Density-matrix bounds for H₂SiSH as the Si–S bond stretches, (5e, 5o)

The model geometry is C1, with these bond lengths in Å: Si–S 2.15; Si–H1 1.50; Si–H2 1.49; S–H3 1.35. Angles: H1–Si–S 112°, H2–Si–S 104°, H3–S–Si 96°. Dihedrals: H1–Si–S–H3 57°, H2–Si–S–H3 176°. From there Si–S is set to r = 2.15, 2.6, 3.1, 3.7, 4.3 and 5.4 Å, the pieces moving rigidly. At each point H is the Coulomb Hamiltonian of 5 electrons in the 5 natural orbitals of a doublet CASSCF/cc-pVDZ solution, with 14 inner orbitals kept full. This finite model is defined by its integrals in double precision, and its lower bounds say nothing about the continuum.

Orbitals at 2.15 Å (main atomic weights):
1: σ(Si–S, Si–H1); S 3p 35%, Si 3s 22%, H1 1s 20%
2: σ(Si–S, Si–H1); S 3p 34%, H1 1s 33%, Si 3p 27%
3: on Si; Si 3p 69%, Si 3s 19%
4: σ*(Si–S, Si–H1); Si 3p 28%, H1 1s 24%, Si 3s 18%, non-valence 12%
5: σ*(Si–S, Si–H1); Si 3p 38%, H1 1s 17%, non-valence 27%

E(r) is H's lowest doublet eigenvalue, in millihartree (mEh) from −688.192 hartree. The correlation energy will mean its depth below Φ, the high-spin determinant of these orbitals with most weight in that state. How do the lower bounds hold up along this path, and what do they prove about its shape?

Energy bounds are rounded outwards (lower ones down, upper ones up). The gaps and percentages that follow come from the printed numbers, and are rounded up where marked ≤.

⟨H⟩ is linear in the one- and two-electron density matrices (the moments), so its minimum under conditions that every state obeys is a lower bound, here certified in interval arithmetic. The minimizing moments are called the optimum. With annihilators a, occupations n = a†a and their total N, ⟨B†B⟩ ≥ 0 for any linear combination B of monomials aa (D), a†a† (Q) or a†a (G). For aaa (T1) or a†aa (T2), the three-electron terms cancel in ⟨B†B + BB†⟩ ≥ 0. With S_z = S = 1/2, the sum rules are ⟨X(N↑ − 3)⟩ = ⟨X(N↓ − 2)⟩ = ⟨XS₊⟩ = 0 for X = 1 or a†a.

Full CI gives the trial state Ψ, which is numerically exact, so the gaps below are the lower bounds' own slack.
r | natural occupations | weight of Φ | correlation energy | E ≤
2.15 Å | 1.98 1.98 1.00 0.02 0.02 | 0.98 | 24.8 | −25.058
2.6 Å | 1.98 1.95 1.00 0.05 0.02 | 0.96 | 33.2 | −1.748
3.1 Å | 1.98 1.84 1.01 0.15 0.02 | 0.90 | 50.6 | 39.557
3.7 Å | 1.98 1.90 1.00 0.10 0.02 | 0.94 | 35.5 | 60.491
4.3 Å | 1.98 1.90 1.00 0.09 0.02 | 0.94 | 35.4 | 60.885
5.4 Å | 1.98 1.90 1.00 0.10 0.02 | 0.94 | 35.6 | 61.468

Lower bounds, with each gap as a share of the correlation energy:
r | DQ | DQG | DQG+T1 | DQG+T1+T2
2.15 Å | −37.45 (50%) | −25.503 (1.8%) | −25.071 (0.052%) | −25.059 (≤ 0.0041%)
2.6 Å | −16.81 (45%) | −2.699 (2.9%) | −1.779 (0.093%) | −1.749 (≤ 0.0031%)
3.1 Å | 24.81 (29%) | 38.033 (3.0%) | 39.476 (0.16%) | 39.554 (0.0059%)
3.7 Å | 51.31 (26%) | 59.958 (1.5%) | 60.473 (0.051%) | 60.490 (≤ 0.0029%)
4.3 Å | 53.31 (21%) | 60.540 (0.97%) | 60.877 (0.023%) | 60.884 (≤ 0.0029%)
5.4 Å | 54.15 (21%) | 61.174 (0.83%) | 61.462 (0.017%) | 61.467 (≤ 0.0029%)
mean seconds | 0.09 | 0.2 | 0.3 | 1.6

Next is the DQG optimum, uncertified. An eigenvalue is the least value of a condition's mean square over B with coefficients of norm 1 (– if above −10⁻⁵).
r | DQG gap | largest difference from Ψ's occupations | T1 eigenvalue | T2 eigenvalue | gap closed by T1
2.15 Å | 0.445 | 0.0005 | −0.00092 | −0.0014 | 97%
2.6 Å | 0.951 | 0.0018 | −0.0023 | −0.0035 | 97%
3.1 Å | 1.524 | 0.0040 | −0.0046 | −0.0071 | 95%
3.7 Å | 0.533 | 0.0023 | −0.0019 | −0.0029 | 97%
4.3 Å | 0.345 | 0.0016 | −0.0017 | −0.0023 | 98%
5.4 Å | 0.294 | 0.0014 | −0.0016 | −0.0023 | 98%

At 2.15 Å, Ψ has the leading weights |22100⟩ 0.980, |11111⟩ 0.0072, |20120⟩ 0.0032 (digits are occupations of that point's natural orbitals, in order). The DQG optimum violates T1, for example on orbitals 2 [σ(Si–S, Si–H1)], 3 [on Si] and 4, 5 [σ*(Si–S, Si–H1)]. Take B₁ = a₅↓a₃↓a₂↑ and B₂ = a₅↓a₄↓a₂↑ (braces are anticommutators).
rounded mean of | Ψ | DQG
{B₁†, B₁} = n₂↑n₃↓n₅↓ + (1−n₂↑)(1−n₃↓)(1−n₅↓) = 1 − n₂↑ − n₃↓ − n₅↓ + n₂↑n₃↓ + n₂↑n₅↓ + n₃↓n₅↓ | 0.00536 | 0.00428
{B₂†, B₂} = n₂↑n₄↓n₅↓ + (1−n₂↑)(1−n₄↓)(1−n₅↓) | 0.00165 | 0.00189
{B₁†, B₂} = [n₂↑n₅↓ − (1−n₂↑)(1−n₅↓)]a†₃↓a₄↓ = −(1 − n₂↑ − n₅↓)a†₃↓a₄↓ | −0.00281 | −0.00331
In the last column the cross term's size exceeds the Cauchy–Schwarz limit √(0.00428×0.00189) = 0.00284. For B = B₁ + 2B₂, ⟨B†B + BB†⟩ = 0.00428 + 4×0.00189 − 4×0.00331 = −0.00140, against 0.00072 in Ψ. Alone, this 2×2 block gives E ≥ −25.495, closing 1.8% of the gap.

That optimum also violates T2, for example on orbitals 1, 2 [σ(Si–S, Si–H1)] and 4, 5 [σ*(Si–S, Si–H1)]. Take B₁ = a†₁↓a₄↑a₂↑ and B₂ = a†₂↓a₅↑a₂↑.
rounded mean of | Ψ | DQG
{B₁†, B₁} = (1−n₁↓)n₂↑n₄↑ + n₁↓(1−n₂↑)(1−n₄↑) = n₁↓ − n₁↓n₂↑ − n₁↓n₄↑ + n₂↑n₄↑ | 0.00579 | 0.00604
{B₂†, B₂} = n₂↑(1−n₂↓)n₅↑ + (1−n₂↑)n₂↓(1−n₅↑) | 0.00392 | 0.00331
{B₁†, B₂} = −[n₂↑ + (1−n₂↑)]a†₂↓a†₄↑a₅↑a₁↓ = −a†₂↓a†₄↑a₅↑a₁↓ | −0.00469 | −0.00471
In the last column the cross term's size exceeds the Cauchy–Schwarz limit √(0.00604×0.00331) = 0.00447. For B = 2B₁ + 3B₂, ⟨B†B + BB†⟩ = 4×0.00604 + 9×0.00331 − 12×0.00471 = −0.00257, against 0.00216 in Ψ. Alone, this 2×2 block gives E ≥ −25.500, closing 0.7% of the gap.

At 3.1 Å, where the DQG gap is largest in mEh, Ψ has the leading weights |22100⟩ 0.902, |20120⟩ 0.052, |20210⟩ 0.017. The DQG optimum violates T1, for example on orbitals 1 [σ(Si–H1)], 2 [σ(Si–S)], 3 [on Si], 4 [σ*(Si–S)] and 5 [σ*(Si–H1)]. Take B₁ = a₅↑a₄↓a₄↑, B₂ = a₅↑a₃↑a₂↓ and B₃ = a₅↑a₂↓a₁↑.
rounded mean of | Ψ | DQG
{B₁†, B₁} = n₄↑n₄↓n₅↑ + (1−n₄↑)(1−n₄↓)(1−n₅↑) = 1 − n₄↑ − n₄↓ − n₅↑ + n₄↑n₄↓ + n₄↑n₅↑ + n₄↓n₅↑ | 0.9033 | 0.9056
{B₂†, B₂} = n₂↓n₃↑n₅↑ + (1−n₂↓)(1−n₃↑)(1−n₅↑) | 0.0212 | 0.0194
{B₃†, B₃} = n₁↑n₂↓n₅↑ + (1−n₁↑)(1−n₂↓)(1−n₅↑) | 0.0014 | 0.0006
{B₁†, B₂} = [n₅↑ + (1−n₅↑)]a†₄↑a†₄↓a₃↑a₂↓ = a†₄↑a†₄↓a₃↑a₂↓ | 0.0867 | 0.0892
{B₁†, B₃} = [n₅↑ + (1−n₅↑)]a†₄↑a†₄↓a₂↓a₁↑ = a†₄↑a†₄↓a₂↓a₁↑ | 0.0121 | 0.0230
{B₂†, B₃} = −[n₂↓n₅↑ − (1−n₂↓)(1−n₅↑)]a†₃↑a₁↑ = (1 − n₂↓ − n₅↑)a†₃↑a₁↑ | −0.0016 | −0.0012
For B = B₁ − 4B₂ − 13B₃, the last column gives ⟨B†B + BB†⟩ = 0.9056 + 16×0.0194 + 169×0.0006 − 8×0.0892 − 26×0.0230 − 104×0.0012 = −0.1190, against 0.3045 in Ψ. Alone, this 3×3 block gives E ≥ 38.068, closing 2.3% of the gap.

That optimum also violates T2, for example on orbitals 3 [on Si], 4 [σ*(Si–S)] and 5 [σ*(Si–H1)]. Take B₁ = a†₅↑a₅↓a₄↓ and B₂ = a†₅↑a₅↓a₃↓.
rounded mean of | Ψ | DQG
{B₁†, B₁} = n₄↓(1−n₅↑)n₅↓ + (1−n₄↓)n₅↑(1−n₅↓) = n₅↑ − n₄↓n₅↑ + n₄↓n₅↓ − n₅↑n₅↓ | 0.0014 | 0.0005
{B₂†, B₂} = n₃↓(1−n₅↑)n₅↓ + (1−n₃↓)n₅↑(1−n₅↓) | 0.0007 | −0.0001
{B₁†, B₂} = [(1−n₅↑)n₅↓ − n₅↑(1−n₅↓)]a†₄↓a₃↓ = −(n₅↑ − n₅↓)a†₄↓a₃↓ | 0.0005 | 0.0006
The last column's −0.0001 for B₂ is already impossible, and the cross term makes it worse. For B = B₁ − B₂, ⟨B†B + BB†⟩ = 0.0005 − 0.0001 − 2×0.0006 = −0.0008, against 0.0011 in Ψ. Alone, this 2×2 block gives E ≥ 38.035, closing 0.1% of the gap.

At 5.4 Å, Ψ has the leading weights |22100⟩ 0.941, |20120⟩ 0.048, |02102⟩ 0.0083. The DQG optimum violates T1, for example on orbitals 1 [σ(Si–H1)], 2 [on Si], 4 [Si 3p] and 5 [σ*(Si–H1)]. Take B₁ = a₄↑a₂↓a₁↓ and B₂ = a₅↑a₄↓a₁↓.
rounded mean of | Ψ | DQG
{B₁†, B₁} = n₁↓n₂↓n₄↑ + (1−n₁↓)(1−n₂↓)(1−n₄↑) = 1 − n₁↓ − n₂↓ − n₄↑ + n₁↓n₂↓ + n₁↓n₄↑ + n₂↓n₄↑ | 0.0000 | 0.0003
{B₂†, B₂} = n₁↓n₄↓n₅↑ + (1−n₁↓)(1−n₄↓)(1−n₅↑) | 0.0000 | −0.0001
{B₁†, B₂} = [n₁↓ + (1−n₁↓)]a†₂↓a†₄↑a₅↑a₄↓ = a†₂↓a†₄↑a₅↑a₄↓ | 0.0000 | −0.0008
The last column's −0.0001 for B₂ is already impossible, and the cross term makes it worse. For B = B₁ + B₂, ⟨B†B + BB†⟩ = 0.0003 − 0.0001 − 2×0.0008 = −0.0014, against 0.0000 in Ψ. Alone, this 2×2 block gives E ≥ 61.180, closing 2.0% of the gap.

One point's lower bound and another's upper bound enclose E(5.4 Å) − E(2.15 Å), which the trial energies put at 86.526.
conditions | at least | at most | width over that
DQG | 61.174 − (−25.058) = 86.232 | 61.468 − (−25.503) = 86.971 | 0.85%
DQG+T1 | 61.462 − (−25.058) = 86.52 | 61.468 − (−25.071) = 86.539 | 0.022%
DQG+T1+T2 | 61.467 − (−25.058) = 86.525 | 61.468 − (−25.059) = 86.527 | 0.0023%
DQ proves that 2.15 Å is the lowest of these points in this orbital space.